Consistent marginals for a spin-½ chain with XZ and X terms

Each site n ∈ ℤ has a spin ½, with Pauli matrices Xₙ, Yₙ, Zₙ, and

H = Σₙ [−XₙZₙ₊₁ − Xₙ].

Bound the ground-state energy per site, e, by requiring a cluster's density matrix to look translation invariant.

Gaps and percentages come from the printed, rounded numbers, unless stated otherwise.

On sites 1, 2, 3, sharing each term equally among its copies gives

K = −(1/2) (X₁Z₂ + X₂Z₃) − (1/3) (X₁ + X₂ + X₃),

whose translates add up to H. The lowest of the 8 levels of K is −(4 + √22)/6 ≈ −1.448403. So e ≥ −1.4485 (bounds are verified and rounded outwards). Averaged over translations, the true state has the same reduced density matrix (marginal) on sites 1, 2 and on 2, 3, and minimizing ⟨K⟩ under that condition raises the bound to −1.3431. To see what matters, each row below requires one more operator to have the same mean on all its copies in the cluster. Each was picked for its gain and simplicity, from up to 13 tried at that step.

operator | copies' means in the previous optimal density matrix | e ≥ | part of the full gain so far
Xₙ | 1.00, 0.71, 0.71 | −1.3661 | 78%
Zₙ | 0.00, 0.46, 0.58 | −1.3431 | 100%

The multipliers of these conditions add terms that cancel between translates. Rounded, they give the certificate

K′ = −0.5 X₁Z₂ − 0.5 X₂Z₃ + 0.1 X₁ − 1.05 X₂ − 0.05 X₃ − 0.35 Z₂ + 0.35 Z₃.

The lowest of the 8 levels of K′ is −1.3460. So e ≥ −1.3460. The last row's −1.3431 uses the multipliers before rounding, in a separate certificate.

On sites 1…4, equal shares give −1.41669, and equal marginals on 1, 2, 3 and on 2, 3, 4 give −1.33813.

operator | copies' means in the previous optimal density matrix | e ≥ | part of the full gain so far | lost if only this row is dropped (from unrounded values)
Zₙ | 0.00, 0.69, 0.44, 0.70 | −1.35503 | 78% | 18%
Xₙ | 0.827, 0.796, 0.777, 0.808 | −1.34643 | 89% | 19%
XₙZₙ₊₁ | 0.57, 0.48, 0.57 | −1.33963 | 98% | 9%

Rounded, the multipliers of these conditions give

K″ = −0.22 X₁Z₂ − 0.5 X₂Z₃ − 0.28 X₃Z₄ + 0.04 X₁ − 0.42 X₂ − 0.62 X₃ − 0.18 Z₂ − 0.04 Z₃ + 0.22 Z₄.

The lowest of the 16 levels of K″ is −1.34369. So e ≥ −1.34369. The last row's −1.33963 uses the multipliers before rounding, and the full −1.33813 uses all the conditions, in separate certificates.

Matrix-product states of bond dimension χ give e ≤ −1.337265 (χ = 2) and −1.337302 (χ = 4 to 32). The best product state found has −1.299038, so the correlation energy is about 0.038264. The table's three lower bounds impose no condition, equal means for the terms of H, and equal marginals. The gap from the third to −1.337302 is given relative to the correlation energy.

cluster | states | no condition | terms of H | marginals | gap | time
1, 2 | 4 | −1.619 | −1.415 | −1.415 | 203% | 0.02 s
1, 2, 3 | 8 | −1.4485 | −1.3661 | −1.3431 | 15% | 0.01 s
1…4 | 16 | −1.41669 | −1.355 | −1.33813 | 2.2% | 0.02 s
1…5 | 32 | −1.396 | −1.349 | −1.337350 | 0.13% | 0.02 s
1…6 | 64 | −1.385 | −1.3456 | −1.337332 | 0.078% | 0.1 s
1…7 | 128 | −1.377 | −1.34361 | −1.337305 | 0.0078% | 3 s

Hence −1.337305 ≤ e ≤ −1.337302. The lower bound comes from the marginals on sites 1…7, by a separate certificate that is not printed. On sites 1…7, operators outside H close 99.95% of the gap left at −1.34361.

uncertified mean | optimum on 3 spins | on 7 | trial state
XₙZₙ₊₁ | 0.530 | 0.513 | 0.513
Xₙ | 0.813 | 0.824 | 0.824
Zₙ | 0.511 | 0.508 | 0.508

The optimum has entropy under 0.01 bits on sites 1, 2, 3 but 0.14 on 1, 2, a drop that no translation-invariant state can have. On 1…7 the drop is 0.016 bits.

With coefficient g on O = Xₙ, equal marginals within sites 1…6 and freshly optimized trial states with χ ≤ 16 give:

g | e ≥ | e ≤ | product state | gap | ⟨O⟩ at the optimum | in the trial state
−0.25 | −0.7780 | −0.7756 | −0.6840 | 2.6% | 0.625 | 0.642
−0.5 | −0.94790 | −0.94744 | −0.88009 | 0.68% | 0.723 | 0.726
−1 | −1.337332 | −1.337302 | −1.299038 | 0.078% | 0.824 | 0.824
−1.5 | −1.765123 | −1.765119 | −1.742497 | 0.018% | 0.882 | 0.882
−2 | −2.215776 | −2.215774 | −2.201835 | 0.014% | 0.918 | 0.918